A one-dimensional mixture of one Bose gas and two Fermi gases with contact repulsion

Spinless particles fill an infinite line, with ħ = 1, total density 1 and pair potentials λc δ(x − x′). We bound the ground-state energy per particle, E, at λ = 0.02, 0.1, 1 and 10.

Species | Density | Mass | c with A | c with B | c with C
A (boson) | 0.2 | 1 | 4 | 3 | 0
B (fermion) | 0.2 | 1 | 3 | – | 2
C (fermion) | 0.6 | 5 | 0 | 2 | –

Bounds on E and e(γ) are rounded outwards (lower ones down, upper ones up). Gaps come from the printed numbers.

A Lieb–Liniger gas of density n, inverse mass μ and coupling g has the energy density μn³e(γ)/2, with γ = g/(μn). Here e rises from γ at weak coupling to π²/3, and is enclosed from its integral equation, at the unrounded γ. The lowest state of any symmetry is bosonic, so this is a lower bound for any set of species that share μ and g. Split H into such pieces, where the μ's of those that hold a species add to at most its 1/mass, and the g's of those that hold a pair to at most its λc. The pieces' energies add to a lower bound. Like fermions never meet, so their coupling counts as ∞.

λ | Piece | n | μ | g | γ | e(γ) ≥ | Energy
0.02 | AB | 0.4 | 0.065 | 0.06 | 2.31 | 1.152 | 0.00240
0.02 | BC | 0.8 | 0.0058 | 0.04 | 8.62 | 2.202 | 0.00327
0.02 | A | 0.2 | 0.935 | 0.02 | 0.107 | 0.09284 | 0.00035
0.02 | B | 0.2 | 0.9292 | ∞ | ∞ | 3.289 | 0.01222
0.02 | C | 0.6 | 0.1942 | ∞ | ∞ | 3.289 | 0.06898
So E ≥ 0.0872.
0.1 | AB | 0.4 | 0.32 | 0.3 | 2.34 | 1.163 | 0.01191
0.1 | BC | 0.8 | 0.029 | 0.2 | 8.62 | 2.202 | 0.01635
0.1 | A | 0.2 | 0.68 | 0.1 | 0.735 | 0.5022 | 0.00137
0.1 | B | 0.2 | 0.651 | ∞ | ∞ | 3.289 | 0.00856
0.1 | C | 0.6 | 0.171 | ∞ | ∞ | 3.289 | 0.06074
So E ≥ 0.0989.
1 | AB | 0.4 | 0.8 | 3 | 9.38 | 2.264 | 0.0580
1 | BC | 0.8 | 0.2 | 2 | 12.5 | 2.461 | 0.1260
1 | A | 0.2 | 0.2 | 1 | 25.0 | 2.823 | 0.0023
So E ≥ 0.186.
10 | AB | 0.4 | 0.8 | 30 | 93.8 | 3.153 | 0.0807
10 | BC | 0.8 | 0.2 | 20 | 125 | 3.187 | 0.1632
10 | A | 0.2 | 0.2 | 10 | 250 | 3.237 | 0.0026
So E ≥ 0.246.

From above, a group of species shares one Lieb–Liniger wavefunction, with μ averaged over its particles and g over its pairs. Groups that overlap are independent, and add the mean field λc n n′ for each two of their species. Separate domains divide the line; n is then the density inside one, and its energy is weighted by its share.

λ | Group | Domain (share) | n | μ | g | γ | e(γ) ≤ | Energy
0.02 | A | 1 (1) | 0.2 | 1 | 0.08 | 0.400 | 0.3030 | 0.00121
0.02 | B | 1 (1) | 0.2 | 1 | ∞ | ∞ | 3.290 | 0.01316
0.02 | C | 1 (1) | 0.6 | 0.2 | ∞ | ∞ | 3.290 | 0.07106
Mean field adds 0.00720, so E ≤ 0.0927.
0.1 | A | 1 (1) | 0.2 | 1 | 0.4 | 2.00 | 1.051 | 0.00420
0.1 | B | 1 (1) | 0.2 | 1 | ∞ | ∞ | 3.290 | 0.01316
0.1 | C | 1 (1) | 0.6 | 0.2 | ∞ | ∞ | 3.290 | 0.07106
Mean field adds 0.03600, so E ≤ 0.1245.
1 | A | 1 (0.65) | 4/13 | 1 | 4 | 13.0 | 2.486 | 0.0235
1 | C | 1 (0.65) | 12/13 | 0.2 | ∞ | ∞ | 3.290 | 0.1682
1 | B | 2 (0.35) | 4/7 | 1 | ∞ | ∞ | 3.290 | 0.1074
So E ≤ 0.300.
10 | A | 1 (0.65) | 4/13 | 1 | 40 | 130 | 3.191 | 0.0302
10 | C | 1 (0.65) | 12/13 | 0.2 | ∞ | ∞ | 3.290 | 0.1682
10 | B | 2 (0.35) | 4/7 | 1 | ∞ | ∞ | 3.290 | 0.1074
So E ≤ 0.306.

Method | λ = 0.02 | λ = 0.1 | λ = 1 | λ = 10
E ≥, pieces of one species (0.02 s per λ) | 0.0854 | 0.0884 | 0.095 | 0.097
E ≥, pieces of up to two species (0.04 s) | 0.0872 | 0.0989 | 0.186 | 0.246
E ≥, pieces of up to three species (0.04 s) | 0.0872 | 0.0989 | 0.186 | 0.246
E ≤, all independent | 0.0927 | 0.1245 | 0.456 | 3.698
E ≤, one group | 0.8554 | 0.8554 | 0.856 | 0.856
E ≤, all apart | 0.3350 | 0.4055 | 0.589 | 0.683
E ≤, best grouping | 0.0927 | 0.1245 | 0.300 | 0.306
best gap/upper bound | 5.9% | 21% | 38% | 20%